Slowest relaxation of exchange of quanta between equally spaced levels

N particles react by
A + C ⇌ 2B, k = 1 forward, 3 back
A + D ⇌ B + C, k = 1 forward, 3 back
B + D ⇌ 2C, k = 2 forward, 2 back
at rates k·nn′/N, or k·n(n − 1)/N for like reactants. Bound the master equation's least nonzero decay rate Δ, over all compositions, as N → ∞.

All bounds are rounded outwards (lower ones down, upper ones up). The percentage width comes from the printed bounds.

Write dp/dt = −Hp/N. Detailed balance holds at A:B:C:D = 3:1:1:1, so H is similar to a sum of positive terms hᵢⱼ, one for each pair of particles. It conserves n(B) + 2n(C) + 3n(D). Two particles: H = [[1,−6], [−1,6]] on AC,BB; H = [[1,−3], [−1,3]] on AD,BC; H = [[2,−4], [−2,4]] on BD,CC; and H = 0 on any other pair. So a pair term has norm 7.

Upper bounds. The fractions obey a′ = −ac − ad + 3b² + 3bc, b′ = 2ac + ad − 6b² − 3bc − 2bd + 2c², c′ = −ac + ad + 3b² − 3bc + 4bd − 4c², d′ = −ad + 3bc − 2bd + 2c². Near an equilibrium, linear observables are eigenfunctions up to an error of order 1/√N, so each nonzero eigenvalue x of the linearized dynamics is at least Δ. Among the species present, its matrix is minus the Jacobian. For absent species it is instead minus the rate matrix of one such particle in that background, which counts as lost when a reaction leaves two of them. A search for equilibria with low x gave these examples. By composition A:B:C:D,
1:0:0:0 has [[0,0,0,0], [0,0,0,0], [0,0,1,0], [0,0,0,1]], x²(x − 1)² = 0, so Δ ≤ 1.
0:0:0:1 has [[1,0,0,0], [0,2,0,0], [0,0,0,0], [0,0,0,0]], x²(x − 1)(x − 2) = 0, so Δ ≤ 1.
648:36:6:1 has [[7,−234,540,648], [−13,452,−1212,−576], [5,−202,804,−792], [1,−16,−132,720]]/691, x²(477481x² − 1370253x + 916586) = 0, so Δ ≤ 1.062.
3:1:1:1 has [[2,−9,0,3], [−3,17,−7,−1], [0,−7,14,−7], [1,−1,−7,5]]/6, x²(3x − 7)(x − 4) = 0, so Δ ≤ 7/3.
3:2:4:8 has [[12,−24,−3,3], [−16,52,−16,1], [−4,−32,41,−11], [8,4,−22,7]]/17, x²(17x² − 112x + 165) = 0, so Δ ≤ (56 − √331)/17 ≤ 2.224.

Lower bounds. H² sums products of pair terms that coincide (≥ 0), share one particle (T) or are disjoint (R ≥ 0). If T + tR ≥ κH for n particles and some fixed t, averaging over the n-subsets of N particles gives T + tR(n − 3)/(N − 3) ≥ κH(N − 2)/(n − 2). For large N the left side is at most H², so Δ ≥ κ/(n − 2). For n = 3, κ is the least generalized eigenvalue away from the zero mode. On the classes of connected states on which H acts:
AAC,ABB: H = [[2,−6], [−2,6]], T = [[2,−6], [−2,6]], κ = 1
AAD,ABC,BBB: H = [[2,−3,0], [−2,4,−18], [0,−1,18]], T = [[2,−6,54], [−4,21,−270], [2,−15,216]], κ² − 13κ + 9 = 0, κ = (13 − √133)/2
ABD,ACC,BBC: H = [[3,−4,−6], [−2,6,−6], [−1,−2,12]], T = [[7,0,−42], [0,18,−54], [−7,−18,96]], 5κ² − 48κ + 63 = 0, κ = (24 − 3√29)/5
ACD,BBD,BCC: H = [[2,−6,−6], [−1,10,−4], [−1,−4,10]], T = [[5,−6,−24], [−1,56,−50], [−4,−50,74]], 7κ² − 75κ + 137 = 0, κ = (75 − √1789)/14
ADD,BCD,CCC: H = [[2,−3,0], [−2,5,−12], [0,−2,12]], T = [[2,−9,36], [−6,31,−132], [4,−22,96]], κ² − 9κ + 2 = 0, κ = (9 − √73)/2
BDD,CCD: H = [[4,−4], [−4,4]], T = [[8,−8], [−8,8]], κ = 2
So Δ ≥ 0.227.
For n = 4, t = 1, κ is the least generalized eigenvalue away from the zero mode. On the classes of connected states on which H acts:
AAAC,AABB: H = [[3,−6], [−3,6]], T + R = [[6,−12], [−6,12]], κ = 2
AAAD,AABC,ABBB: H = [[3,−3,0], [−3,5,−18], [0,−2,18]], T + R = [[6,−12,54], [−12,44,−288], [6,−32,234]], κ² − 15κ + 20 = 0, κ = (15 − √145)/2
AABD,AACC,ABBC,BBBB: H = [[4,−4,−6,0], [−2,8,−6,0], [−2,−4,13,−36], [0,0,−1,36]], T + R = [[16,0,−54,216], [0,44,−72,216], [−18,−48,168,−1512], [2,4,−42,1080]], 3κ³ − 128κ² + 1192κ − 2526 = 0, κ = 3.042
AACD,ABBD,ABCC,BBBC: H = [[4,−6,−6,0], [−2,11,−4,−9], [−2,−4,12,−18], [0,−1,−2,27]], T + R = [[18,−24,−48,162], [−8,88,−38,−234], [−16,−38,146,−540], [6,−26,−60,612]], 23κ³ − 846κ² + 8095κ − 20118 = 0, κ = 3.920
AADD,ABCD,ACCC,BBBD,BBCC: H = [[4,−3,0,0,0], [−4,7,−12,−18,−12], [0,−2,15,0,−6], [0,−1,0,24,−4], [0,−1,−3,−6,22]], T + R = [[12,−21,36,54,36], [−28,80,−156,−360,−156], [8,−26,174,72,−156], [4,−20,24,456,−148], [4,−13,−78,−222,424]], 33κ⁴ − 1651κ³ + 27253κ² − 162906κ + 209328 = 0, κ = 1.740
ABDD,ACCD,BBCD,BCCC: H = [[6,−4,−6,0], [−4,7,−6,−9], [−2,−2,16,−12], [0,−1,−4,21]], T + R = [[32,−16,−84,108], [−16,44,−36,−144], [−28,−12,238,−354], [12,−16,−118,390]], 41κ³ − 1379κ² + 12480κ − 31152 = 0, κ = 4.208
ACDD,BBDD,BCCD,CCCC: H = [[3,−6,−6,0], [−1,14,−4,0], [−2,−8,12,−24], [0,0,−2,24]], T + R = [[12,−12,−42,144], [−2,144,−74,96], [−14,−148,176,−720], [4,16,−60,480]], 3κ³ − 108κ² + 1042κ − 2456 = 0, κ = 3.509
ADDD,BCDD,CCCD: H = [[3,−3,0], [−3,7,−12], [0,−4,12]], T + R = [[6,−18,36], [−18,70,−156], [12,−52,120]], κ² − 12κ + 8 = 0, κ = 6 − 2√7
BDDD,CCDD: H = [[6,−4], [−6,4]], T + R = [[24,−16], [−24,16]], κ = 4
So Δ ≥ 0.354.

Lower bounds on Δ as n grows. Knabe's version uses only the n-particle gap ε and the pair term's norm, and the other columns are κ/(n − 2):
n | largest matrix | gap ε of H ≥ | Knabe (ε − 7)/(n − 2) | t = 0 | t = 1 | t = 100 | seconds
3 | 3 | 4.376 | none | 0.227 | 0.227 | 0.227 | 0.04
4 | 5 | 4.917 | none | 0.354 | 0.354 | 0.354 | 0.06
5 | 6 | 5.553 | none | 0.438 | 0.438 | 0.438 | 0.09
7 | 10 | 7 | none | 0.547 | 0.547 | 0.547 | 0.1
10 | 18 | 9.416 | 0.302 | 0.643 | 0.643 | 0.643 | 0.3
15 | 36 | 13.77 | 0.520 | 0.732 | 0.732 | 0.732 | 0.5
25 | 91 | 23.05 | 0.697 | 0.805 | 0.805 | 0.805 | 1

So 0.805 ≤ Δ ≤ 1, a width of 20% of the upper bound. A worst state (uncertified) at n = 25, t = 100 has mean composition 95:2:<1:3%, against 100:0:0:0% for the nearest tied best equilibrium above.